The size of the ground state of the exponential-cosine screened Coulomb potential, from energies alone

In the continuum in three dimensions, H = −½∇² + V(r) in atomic units, with V(r) = −e^(−0.1r) cos(0.1r)/r. Without its wavefunction, bound the ground state's kinetic energy ⟨T⟩, ⟨r²⟩, ⟨1/r⟩, the probability P of r < 1.5, and the polarizability α, defined by the second-order shift −½αF² under a potential Fz. Each gap is relative to the middle of its interval.

Bounds are rounded outwards (lower ones down, upper ones up), and the least transition energy Δ is rounded down. Gaps and other percentages come from the printed numbers.

Validated node counts give −0.4008848 < E < −0.4008847 for the ground state, and put the lowest p level above −0.0324689. So every dipole transition costs at least Δ = 0.368415. The Thomas–Reiche–Kuhn sum Σ(Eₙ − E)|⟨n|z|0⟩|² = 0.5 then gives ⟨r²⟩ ≤ 1.5/Δ ≤ 4.0715 and ⟨T⟩ ≥ 3Δ/4 ≥ 0.27631 (Bertlmann–Martin).

For any f, the ground-state energy E(δ) of H + δf is concave in δ, with slope ⟨f⟩ at 0. So ⟨f⟩ lies between (E(δ) − E)/δ and (E − E(−δ))/δ, which need only lower bounds on E(±δ) and the upper bound on E. A numerical wavefunction was used to choose the size of δ, but any δ gives valid bounds.

For f = T, which changes the mass:
δ | E(δ) above | lower | E(−δ) above | upper | gap
0.1 | −0.3557 | 0.45 | −0.4563 | 0.56 | 22%
0.02 | −0.391115 | 0.488 | −0.411056 | 0.509 | 4.2%
0.004 | −0.3988995 | 0.4963 | −0.4028862 | 0.5004 | 0.82%

For f = r², H − δf is unbounded below, which gives no upper bound:
δ | E(δ) above | lower
0.02 | −0.34862 | 2.61
0.004 | −0.389276 | 2.90
0.0008 | −0.3984915 | 2.991

For f = 1/r:
δ | E(δ) above | lower | E(−δ) above | upper | gap
0.05 | −0.352225 | 0.973 | −0.452057 | 1.024 | 5.1%
0.01 | −0.390952 | 0.993 | −0.410919 | 1.004 | 1.1%
0.002 | −0.3988902 | 0.9972 | −0.4028835 | 0.9994 | 0.22%

For P, f is 1 inside r = 1.5 and 0 outside:
δ | E(δ) above | lower | E(−δ) above | upper | gap
0.1 | −0.34621 | 0.546 | −0.46104 | 0.602 | 9.8%
0.02 | −0.389486 | 0.569 | −0.412503 | 0.581 | 2.1%
0.004 | −0.3985873 | 0.5743 | −0.4031911 | 0.5766 | 0.40%

From ⟨T⟩ ≤ 0.5004, Heisenberg's inequality gives ⟨r²⟩ ≥ 1.125/⟨T⟩ ≥ 2.2482, and its Coulomb version gives ⟨1/r⟩ ≤ √(⟨T⟩/0.5) ≤ 1.0004. The first is exact for a Gaussian and the second for an exponential. At the uncertified true values, ⟨T⟩ ≈ 0.49833, ⟨r²⟩ ≈ 3.0175 and ⟨1/r⟩ ≈ 0.99833, these two inequalities miss by 25% and at most 0.02%, while the sum rule misses ⟨r²⟩ by 35% and ⟨T⟩ by 45%.

Altogether 2.991 ≤ ⟨r²⟩ ≤ 4.0715. Since α = 2Σ|⟨n|z|0⟩|²/(Eₙ − E), Cauchy–Schwarz with the sum rule gives α ≥ ⟨r²⟩²/2.25 ≥ 3.9 (Kirkwood), and replacing each denominator by Δ gives α ≤ 2⟨r²⟩/(3Δ) ≤ 7.4.

The same steps for other parameters, each with its own small δ:
- V = −e^(−0.005r) cos(0.005r)/r has Δ = 0.37499 and 0.2812 ≤ ⟨T⟩ ≤ 0.5021, so 2.240 ≤ ⟨r²⟩ ≤ 4.001, which miss the uncertified 3.0000 by 25% and 33%. Concavity gives ⟨r²⟩ ≥ 2.974, so 3.93 ≤ α ≤ 7.12.
- V = −e^(−0.02r) cos(0.02r)/r has Δ = 0.37493 and 0.2811 ≤ ⟨T⟩ ≤ 0.502, so 2.241 ≤ ⟨r²⟩ ≤ 4.001, which miss the uncertified 3.0002 by 25% and 33%. Concavity gives ⟨r²⟩ ≥ 2.975, so 3.93 ≤ α ≤ 7.12.
- V = −e^(−0.05r) cos(0.05r)/r has Δ = 0.37405 and 0.2805 ≤ ⟨T⟩ ≤ 0.5018, so 2.241 ≤ ⟨r²⟩ ≤ 4.011, which miss the uncertified 3.0024 by 25% and 34%. Concavity gives ⟨r²⟩ ≥ 2.977, so 3.93 ≤ α ≤ 7.15.
- V = −e^(−0.25r) cos(0.25r)/r has Δ = 0.26176 and 0.1963 ≤ ⟨T⟩ ≤ 0.4804, so 2.341 ≤ ⟨r²⟩ ≤ 5.731, which miss the uncertified 3.2251 by 27% and 78%. Concavity gives ⟨r²⟩ ≥ 3.206, so 4.56 ≤ α ≤ 14.6.
- V = −e^(−0.5r) cos(0.5r)/r has Δ = 0.077683 and 0.05826 ≤ ⟨T⟩ ≤ 0.367, so 3.065 ≤ ⟨r²⟩ ≤ 19.31, which miss the uncertified 5.3570 by 43% and 260%. Concavity gives ⟨r²⟩ ≥ 5.308, so 12.5 ≤ α ≤ 166.